Moment hierarchy for the mixed-field Ising antiferromagnet on the breathing pyrochlore lattice, J = (0.6, 1), g = 2.5, h = 2

Spins 1/2 with Pauli matrices X, Y, Z sit on the infinite breathing pyrochlore lattice. Its 3D cell has four sites (A1 to A4), and A2(0,0,1) is A2 shifted by (0,0,1) cells. Each cell's twelve bonds form two symmetry classes:
class 1, J₁ = 0.6: A1–A2, A1–A3, A1–A4, A2–A3, A2–A4, A3–A4 (making tetrahedra)
class 2, J₂ = 1: A1–A2(0,0,1), A1–A3(0,−1,0), A1–A4(−1,0,0), A2–A3(0,−1,−1), A2–A4(−1,0,−1), A3–A4(−1,1,0) (making tetrahedra)
H = Σ J ZᵢZⱼ − h Σ Xᵢ − g Σ Zᵢ counts each bond once, with g = 2.5 and h = 2. Bound the ground-state energy per site, e.

Bounds and proved ranges are rounded outwards (lower ends down, upper ends up). Gaps and percentages come from the printed numbers.

Let z₁, z₂ be the means of ⟨ZZ⟩ over each class, x that of ⟨X⟩ over the sites and m that of ⟨Z⟩ over the sites. Then e = 0.9 z₁ + 1.5 z₂ − 2x − 2.5 m. A site's X term anticommutes with its half of its bonds plus its Z term, of norm 4.9. Their squares add, so e ≥ −√(2² + 4.9²) ≥ −5.2925.

Any state bounds e from above. These repeat a unit along the given cell vectors, perhaps with commuting or disjoint gates on top, so that interval arithmetic can evaluate them on the infinite lattice.
optimized unit | repeated by | e ≤
four unentangled spins | (1,0,0) (0,1,0) (0,0,1) | −2.4548
four spins with 12 commuting gates exp(−iθSᶻSᶻ), one a bond, in local axes | (1,0,0) (0,1,0) (0,0,1) | −2.5796
one 16-site cluster | (1,1,1) (1,−1,1) (1,−1,−1) | −2.5592
one 16-site cluster joined by three 4-site gates | (1,1,1) (1,0,2) (1,−1,−1) | −2.5873

The matrix ⟨P†Q⟩ over any list of operators is positive semidefinite in every state. A ground state averaged over symmetries keeps its energy, so entries can be equated under translations and 24 point operations, and many vanish or coincide by spin symmetries and time reversal. Optimizing over the remaining entries, or moments, is a semidefinite program, whose dual certificate is verified in interval arithmetic. The list is centred on A1, with 1 included, and reach is the sum of an operator's sites' distances from the centre, in bonds. For example, with A1, A2, A2(0,0,1), A3 as sites 0 to 3, the matrix's real part includes
P \ Q | Z₀ | Z₁ | Z₂ | Z₃ | iY₀
Z₀ | 1 | z₁ | z₂ | z₁ | x
Z₁ | z₁ | 1 | ⟨Z₁Z₂⟩ | z₁ | 0
Z₂ | z₂ | ⟨Z₁Z₂⟩ | 1 | ⟨Z₂Z₃⟩ | 0
Z₃ | z₁ | z₁ | ⟨Z₂Z₃⟩ | 1 | 0
iY₀ | x | 0 | 0 | 0 | 1

rung | operators added (how many) | moments | e ≥ | relative gap to −2.5873 | uncertified z₁, z₂, x, m | seconds
1 | X, Y, Z to reach 1 (21); H's own bond strings to reach 1 (6) | 30 | −2.6040 | 0.65% | 0.003, −0.02, 0.88, 0.33 | <0.1
2 | X, Y, Z to reach 2 (75); H's own bond strings to reach 5 (102) | 496 | −2.5969 | 0.37% | 0.01, −0.01, 0.89, 0.33 | 0.3
3 | other Pauli strings on bonds to reach 2 (96) | 1372 | −2.5916 | 0.17% | 0.02, −0.01, 0.89, 0.33 | 1
4 | other Pauli strings on bonds to reach 3 (240) | 2816 | −2.5910 | 0.14% | 0.02, −0.01, 0.89, 0.33 | 9

Starting from rung 3's −2.5916, each group of operators is either dropped or extended by one shell, and the extensions' gains were used to choose rung 4:
operators | e ≥ if dropped | next reach (how many) | moments | e ≥ if extended
X, Y, Z | −2.6009 | 3 (219) | 2094 | −2.5912
H's own bond strings | −2.5919 | 6 (168) | 1698 | −2.5914
other Pauli strings on bonds | −2.5969 | 3 (240) | 2816 | −2.5910
Dropping X, Y, Z costs most, 0.0093 or 216% of that rung's gap. Of the extensions that were run, that of other Pauli strings on bonds gains most, 0.0006 or 14% of that rung's gap.

Rung 4 raises the −5.2925 found by hand to −2.5910, with a separate certificate that isn't printed. So −2.5910 ≤ e ≤ −2.5873, which is 0.1325 to 0.1362 below the unentangled state's −2.4548. Diagonalizing 16 sites with periods (1,1,1) (1,−1,1) (1,−1,−1) gives an uncertified −2.5927, which the lower bound rules out for the infinite lattice. Minimizing and maximizing a mean under rung 3 and e ≤ −2.5873 bounds it too.
symmetry-averaged mean | rung 4, uncertified | best trial state | proved range
z₁ | 0.023 | 0.031 | −0.013 to 0.059
z₂ | −0.005 | −0.0003 | −0.039 to 0.029
x | 0.891 | 0.895 | not run
m | 0.328 | 0.330 | 0.295 to 0.362
ZZ on A1–A2(−1,0,0) (2 steps) | 0.124 | not run | 0.095 to 0.155
ZZ on A1–A1(1,0,0) (2 steps) | 0.124 | not run | 0.082 to 0.168
ZZ on A1–A1(1,−1,0) (3 steps) | 0.107 | not run | 0.043 to 0.166
ZZ on A1–A2(1,−1,0) (3 steps) | 0.102 | not run | not run
ZZ on A1–A1(1,1,1) (4 steps) | 0.118 | not run | not run

At other values of g, rung 3 and a state with commuting gates, its repeating unit and angles chosen afresh for each row, give these bounds, beside the rung's uncertified means:
g | e ≥ | e ≤ | relative gap | z₁ | z₂ | x | m | ZZ on A1–A2(−1,0,0)
1 | −2.2458 | −2.2352 | 0.47% | −0.09 | −0.12 | 0.93 | 0.13 | 0.04
1.5 | −2.3283 | −2.3171 | 0.48% | −0.06 | −0.09 | 0.92 | 0.20 | 0.06
2 | −2.4436 | −2.4319 | 0.48% | −0.02 | −0.05 | 0.91 | 0.26 | 0.09
3 | −2.7718 | −2.7602 | 0.42% | 0.08 | 0.05 | 0.87 | 0.39 | 0.17
3.5 | −2.9841 | −2.9735 | 0.36% | 0.14 | 0.12 | 0.85 | 0.46 | 0.22
4.5 | −3.5025 | −3.4956 | 0.20% | 0.29 | 0.28 | 0.79 | 0.58 | 0.34